From DQG towards DQG+T1+T2, one inequality at a time: cyclobutenedione (C₄H₂O₂), (6e, 6o)

The model geometry is planar C2v, with these bond lengths in Å: C1–O1, C4–O2 1.19; C1–C2, C3–C4 1.49; C1–C4 1.55; C2–C3 1.35; C2–H1, C3–H2 1.07. Angles: O1–C1–C2 136°, H1–C2–C1 132°. H is the Coulomb Hamiltonian of 6 electrons in the 6 natural orbitals of a ¹A₁ CASSCF/def2-SVP solution, with 18 inner orbitals (10 a₁, 8 b₂) kept full. This finite model is defined by its integrals in double precision, and its lower bounds say nothing about the continuum.

Orbitals (C2v labels; main atomic weights):
1 (b₁): π(C–O, C–C); C1/C4 2p 44%, C2/C3 2p 29%
2 (a₂): π(C–O); O 2p 68%, C1/C4 2p 31%
3 (b₁): π(C2–C3); C2/C3 2p 62%, O 2p 34%
4 (a₂): π*(C2–C3); C2/C3 2p 64%, C1/C4 2p 19%
5 (b₁): π*(C–O, C–C); C1/C4 2p 52%, O 2p 37%
6 (a₂): π*(C–O, C–C); C1/C4 2p 46%, C2/C3 2p 35%

The determinant Φ with occupations |222000⟩ lies at −302.0523 hartree. E is H's lowest singlet eigenvalue, in millihartree (mEh) from there, and −E will be called the correlation energy. Starting from the DQG lower bound, how much does each short violated inequality of type T1 or T2 buy?

Energy bounds are rounded outwards (lower ones down, upper ones up). The gaps and percentages that follow come from the printed numbers.

⟨H⟩ is linear in the one- and two-electron density matrices (the moments), so its minimum under conditions that every state obeys is a lower bound, here certified in interval arithmetic. The minimizing moments are called the optimum. With annihilators a, occupations n = a†a and their total N, ⟨B†B⟩ ≥ 0 for any linear combination B of monomials aa (D), a†a† (Q) or a†a (G). For aaa (T1) or a†aa (T2), the three-electron terms cancel in ⟨B†B + BB†⟩ ≥ 0. The moments are spin-invariant, and obey the sum rules ⟨X(N − 6)⟩ = ⟨XS_z⟩ = 0 for X = 1 or a†a.

Full CI (92 ¹A₁ functions) gives a state Ψ with the leading weights |222000⟩ 0.890, |220200⟩ 0.020, |211110⟩ 0.013, |121101⟩ 0.011, |202020⟩ 0.011, |112011⟩ 0.0094 and occupations 1.948, 1.925, 1.899, 0.101, 0.082, 0.045. Ψ proves E ≤ −94.8612 and is numerically exact, so a lower bound's gap to that is its own slack. DQG gives E ≥ −98.90, a gap of 4.3% of the correlation energy, and DQG+T1+T2 gives E ≥ −94.8995 (0.040%, in 0.5 s). Each step below finds a few monomials that expose a violation in the last optimum, imposes the condition on all their combinations (a small block of its matrix), and minimizes again. Progress is given as a share of the way from DQG to DQG+T1+T2. Moments are uncertified, and those of the DQG optimum include the occupations 1.945, 1.921, 1.893, 0.104, 0.088, 0.048.

Step 1. The optimum violates T1 on orbitals 1 [π(C–O, C–C)], 2 [π(C–O)], 3 [π(C2–C3)] and 5, 6 [π*(C–O, C–C)]. Take B₁ = a₅↑a₃↑a₂↑ and B₂ = a₆↑a₃↑a₁↑ (braces are anticommutators).
rounded mean of | Ψ | DQG
{B₁†, B₁} = n₂↑n₃↑n₅↑ + (1−n₂↑)(1−n₃↑)(1−n₅↑) = 1 − n₂↑ − n₃↑ − n₅↑ + n₂↑n₃↑ + n₂↑n₅↑ + n₃↑n₅↑ | 0.0092 | 0.0082
{B₂†, B₂} = n₁↑n₃↑n₆↑ + (1−n₁↑)(1−n₃↑)(1−n₆↑) | 0.0080 | 0.0065
{B₁†, B₂} = [n₃↑ + (1−n₃↑)]a†₂↑a†₅↑a₆↑a₁↑ = a†₂↑a†₅↑a₆↑a₁↑ | 0.0084 | 0.0096
In the last column the cross term's size exceeds the Cauchy–Schwarz limit √(0.0082×0.0065) = 0.0073. For B = B₁ − B₂, ⟨B†B + BB†⟩ = 0.0082 + 0.0065 − 2×0.0096 = −0.0045, against 0.0004 in Ψ. Then E ≥ −98.83, up by 0.07, and 1.7% of the way.

Step 2. The optimum violates T1 on orbitals 1 [π(C–O, C–C)], 2 [π(C–O)], 4 [π*(C2–C3)] and 5, 6 [π*(C–O, C–C)]. Take B₁ = a₆↑a₄↑a₂↑ and B₂ = a₅↑a₄↑a₁↑.
rounded mean of | Ψ | after step 1
{B₁†, B₁} = n₂↑n₄↑n₆↑ + (1−n₂↑)(1−n₄↑)(1−n₆↑) = 1 − n₂↑ − n₄↑ − n₆↑ + n₂↑n₄↑ + n₂↑n₆↑ + n₄↑n₆↑ | 0.0189 | 0.0161
{B₂†, B₂} = n₁↑n₄↑n₅↑ + (1−n₁↑)(1−n₄↑)(1−n₅↑) | 0.0063 | 0.0036
{B₁†, B₂} = [n₄↑ + (1−n₄↑)]a†₂↑a†₆↑a₅↑a₁↑ = a†₂↑a†₆↑a₅↑a₁↑ | 0.0091 | 0.0101
In the last column the cross term's size exceeds the Cauchy–Schwarz limit √(0.0161×0.0036) = 0.0076. For B = B₁ − 2B₂, ⟨B†B + BB†⟩ = 0.0161 + 4×0.0036 − 4×0.0101 = −0.0099, against 0.0077 in Ψ. Then E ≥ −98.80, up by 0.03, and 2.5% of the way.

Step 3. The optimum violates T1 on orbitals 2 [π(C–O)], 3 [π(C2–C3)], 4 [π*(C2–C3)] and 5, 6 [π*(C–O, C–C)]. Take B₁ = a₆↑a₅↑a₃↑, B₂ = a₆↑a₄↑a₂↑ and B₃ = a₅↑a₄↑a₃↑.
rounded mean of | Ψ | after step 2
{B₁†, B₁} = n₃↑n₅↑n₆↑ + (1−n₃↑)(1−n₅↑)(1−n₆↑) = 1 − n₃↑ − n₅↑ − n₆↑ + n₃↑n₅↑ + n₃↑n₆↑ + n₅↑n₆↑ | 0.0289 | 0.0217
{B₂†, B₂} = n₂↑n₄↑n₆↑ + (1−n₂↑)(1−n₄↑)(1−n₆↑) | 0.0189 | 0.0158
{B₃†, B₃} = n₃↑n₄↑n₅↑ + (1−n₃↑)(1−n₄↑)(1−n₅↑) | 0.0082 | 0.0107
{B₁†, B₂} = [n₆↑ + (1−n₆↑)]a†₃↑a†₅↑a₄↑a₂↑ = a†₃↑a†₅↑a₄↑a₂↑ | 0.0118 | 0.0140
{B₁†, B₃} = −[n₃↑n₅↑ − (1−n₃↑)(1−n₅↑)]a†₆↑a₄↑ = (1 − n₃↑ − n₅↑)a†₆↑a₄↑ | 0.0074 | 0.0089
{B₂†, B₃} = [n₄↑ + (1−n₄↑)]a†₂↑a†₆↑a₅↑a₃↑ = a†₂↑a†₆↑a₅↑a₃↑ | −0.0062 | −0.0042
For B = B₁ − B₂ − B₃, the last column gives ⟨B†B + BB†⟩ = 0.0217 + 0.0158 + 0.0107 − 2×0.0140 − 2×0.0089 − 2×0.0042 = −0.0060, against 0.0052 in Ψ. Then E ≥ −98.74, up by 0.06, and 4.0% of the way.

Step 4. The optimum violates T1 on orbitals 1 [π(C–O, C–C)], 2 [π(C–O)], 3 [π(C2–C3)], 4 [π*(C2–C3)] and 5 [π*(C–O, C–C)]. Take B₁ = a₅↑a₂↑a₁↑ and B₂ = a₄↑a₃↑a₁↑.
rounded mean of | Ψ | after step 3
{B₁†, B₁} = n₁↑n₂↑n₅↑ + (1−n₁↑)(1−n₂↑)(1−n₅↑) = 1 − n₁↑ − n₂↑ − n₅↑ + n₁↑n₂↑ + n₁↑n₅↑ + n₂↑n₅↑ | 0.0110 | 0.0132
{B₂†, B₂} = n₁↑n₃↑n₄↑ + (1−n₁↑)(1−n₃↑)(1−n₄↑) | 0.0092 | 0.0065
{B₁†, B₂} = [n₁↑ + (1−n₁↑)]a†₂↑a†₅↑a₄↑a₃↑ = a†₂↑a†₅↑a₄↑a₃↑ | 0.0098 | 0.0104
In the last column the cross term's size exceeds the Cauchy–Schwarz limit √(0.0132×0.0065) = 0.0093. For B = 2B₁ − 3B₂, ⟨B†B + BB†⟩ = 4×0.0132 + 9×0.0065 − 12×0.0104 = −0.0135, against 0.0092 in Ψ. Then E ≥ −98.72, up by 0.02, and 4.5% of the way.

Step 5. The optimum violates T1 on orbitals 1 [π(C–O, C–C)], 2 [π(C–O)], 3 [π(C2–C3)], 4 [π*(C2–C3)] and 5, 6 [π*(C–O, C–C)]. Take B₁ = a₆↑a₅↑a₃↑, B₂ = a₆↑a₄↑a₂↑ and B₃ = a₆↑a₅↑a₁↑.
rounded mean of | Ψ | after step 4
{B₁†, B₁} = n₃↑n₅↑n₆↑ + (1−n₃↑)(1−n₅↑)(1−n₆↑) = 1 − n₃↑ − n₅↑ − n₆↑ + n₃↑n₅↑ + n₃↑n₆↑ + n₅↑n₆↑ | 0.0289 | 0.0227
{B₂†, B₂} = n₂↑n₄↑n₆↑ + (1−n₂↑)(1−n₄↑)(1−n₆↑) | 0.0189 | 0.0162
{B₃†, B₃} = n₁↑n₅↑n₆↑ + (1−n₁↑)(1−n₅↑)(1−n₆↑) | 0.0102 | 0.0063
{B₁†, B₂} = [n₆↑ + (1−n₆↑)]a†₃↑a†₅↑a₄↑a₂↑ = a†₃↑a†₅↑a₄↑a₂↑ | 0.0118 | 0.0131
{B₁†, B₃} = [n₅↑n₆↑ − (1−n₅↑)(1−n₆↑)]a†₃↑a₁↑ = −(1 − n₅↑ − n₆↑)a†₃↑a₁↑ | 0.0093 | 0.0086
{B₂†, B₃} = [n₆↑ + (1−n₆↑)]a†₂↑a†₄↑a₅↑a₁↑ = a†₂↑a†₄↑a₅↑a₁↑ | −0.0061 | −0.0024
For B = B₁ − B₂ − B₃, the last column gives ⟨B†B + BB†⟩ = 0.0227 + 0.0162 + 0.0063 − 2×0.0131 − 2×0.0086 − 2×0.0024 = −0.0030, against 0.0036 in Ψ. Then E ≥ −98.68, up by 0.04, and 5.5% of the way.

Step 6. The optimum violates T2 on orbitals 1 [π(C–O, C–C)], 2 [π(C–O)] and 3 [π(C2–C3)]. Take B₁ = a†₂↓a₃↑a₁↑ and B₂ = a†₁↓a₃↑a₂↑.
rounded mean of | Ψ | after step 5
{B₁†, B₁} = n₁↑(1−n₂↓)n₃↑ + (1−n₁↑)n₂↓(1−n₃↑) = n₂↓ − n₁↑n₂↓ + n₁↑n₃↑ − n₂↓n₃↑ | 0.0188 | 0.0162
{B₂†, B₂} = (1−n₁↓)n₂↑n₃↑ + n₁↓(1−n₂↑)(1−n₃↑) | 0.0081 | 0.0095
{B₁†, B₂} = −[n₃↑ + (1−n₃↑)]a†₁↑a†₁↓a₂↓a₂↑ = −a†₁↑a†₁↓a₂↓a₂↑ | −0.0099 | −0.0133
In the last column the cross term's size exceeds the Cauchy–Schwarz limit √(0.0162×0.0095) = 0.0124. For B = 2B₁ + 3B₂, ⟨B†B + BB†⟩ = 4×0.0162 + 9×0.0095 − 12×0.0133 = −0.0093, against 0.0293 in Ψ. Then E ≥ −98.68, with no visible gain.

Step 7. The optimum violates T2 on orbitals 1 [π(C–O, C–C)], 3 [π(C2–C3)] and 6 [π*(C–O, C–C)]. Take B₁ = a†₆↓a₆↑a₃↑, B₂ = a†₃↓a₃↑a₁↑ and B₃ = a†₁↓a₃↑a₁↑.
rounded mean of | Ψ | after step 6
{B₁†, B₁} = n₃↑n₆↑(1−n₆↓) + (1−n₃↑)(1−n₆↑)n₆↓ = n₆↓ + n₃↑n₆↑ − n₃↑n₆↓ − n₆↑n₆↓ | 0.0154 | 0.0120
{B₂†, B₂} = n₁↑n₃↑(1−n₃↓) + (1−n₁↑)(1−n₃↑)n₃↓ | 0.0101 | 0.0102
{B₃†, B₃} = n₁↑(1−n₁↓)n₃↑ + (1−n₁↑)n₁↓(1−n₃↑) | 0.0085 | 0.0054
{B₁†, B₂} = −[n₃↑ + (1−n₃↑)]a†₃↓a†₆↑a₆↓a₁↑ = −a†₃↓a†₆↑a₆↓a₁↑ | −0.0003 | −0.0009
{B₁†, B₃} = −[n₃↑ + (1−n₃↑)]a†₁↓a†₆↑a₆↓a₁↑ = −a†₁↓a†₆↑a₆↓a₁↑ | −0.0020 | −0.0045
{B₂†, B₃} = −[n₁↑n₃↑ − (1−n₁↑)(1−n₃↑)]a†₁↓a₃↓ = (1 − n₁↑ − n₃↑)a†₁↓a₃↓ | −0.0081 | −0.0076
For B = B₁ + B₂ + 2B₃, the last column gives ⟨B†B + BB†⟩ = 0.0120 + 0.0102 + 4×0.0054 − 2×0.0009 − 4×0.0045 − 4×0.0076 = −0.0064, against 0.0185 in Ψ. Then E ≥ −98.65, up by 0.03, and 6.2% of the way.

Step 8. The optimum violates T2 on orbitals 1 [π(C–O, C–C)], 2 [π(C–O)] and 3 [π(C2–C3)]. Take B₁ = a†₃↓a₂↑a₁↑, B₂ = a†₂↓a₃↑a₁↑ and B₃ = a†₁↓a₃↑a₂↑.
rounded mean of | Ψ | after step 7
{B₁†, B₁} = n₁↑n₂↑(1−n₃↓) + (1−n₁↑)(1−n₂↑)n₃↓ = n₃↓ + n₁↑n₂↑ − n₁↑n₃↓ − n₂↑n₃↓ | 0.0289 | 0.0272
{B₂†, B₂} = n₁↑(1−n₂↓)n₃↑ + (1−n₁↑)n₂↓(1−n₃↑) | 0.0188 | 0.0162
{B₃†, B₃} = (1−n₁↓)n₂↑n₃↑ + n₁↓(1−n₂↑)(1−n₃↑) | 0.0081 | 0.0102
{B₁†, B₂} = −[n₁↑ + (1−n₁↑)]a†₂↑a†₂↓a₃↓a₃↑ = −a†₂↑a†₂↓a₃↓a₃↑ | −0.0114 | −0.0103
{B₁†, B₃} = [n₂↑ + (1−n₂↑)]a†₁↑a†₁↓a₃↓a₃↑ = a†₁↑a†₁↓a₃↓a₃↑ | 0.0124 | 0.0143
{B₂†, B₃} = −[n₃↑ + (1−n₃↑)]a†₁↑a†₁↓a₂↓a₂↑ = −a†₁↑a†₁↓a₂↓a₂↑ | −0.0099 | −0.0129
For B = B₁ − 2B₂ − 3B₃, the last column gives ⟨B†B + BB†⟩ = 0.0272 + 4×0.0162 + 9×0.0102 + 4×0.0103 − 6×0.0143 − 12×0.0129 = −0.0156, against 0.0294 in Ψ. Then E ≥ −98.62, up by 0.03, and 7.0% of the way.

Some later steps, taken in the same way:
step | type | the block's lowest eigenvalue | E ≥ | of the way | gap over −E
10 | T1 | −0.00058 | −98.51 | 9.7% | 3.8%
15 | T1 | −0.00023 | −98.45 | 11% | 3.8%
20 | T2 | −0.00039 | −98.40 | 12% | 3.7%
30 | T1 | −0.00020 | −98.33 | 14% | 3.7%
37 | T1 | −0.000010 | −98.32 | 14% | 3.6%

At step 10, withdrawing the block of step 1, 2, 3, 4, 5, 6, 7 or 8 would cost under 0.01, under 0.01, 0.10, 0.02, 0.05, under 0.01, 0.03 or 0.02 mEh. After step 37 the search finds nothing more to add. After step 37, the whole matrices still have an eigenvalue of −0.0059 in T1 and −0.011 in T2.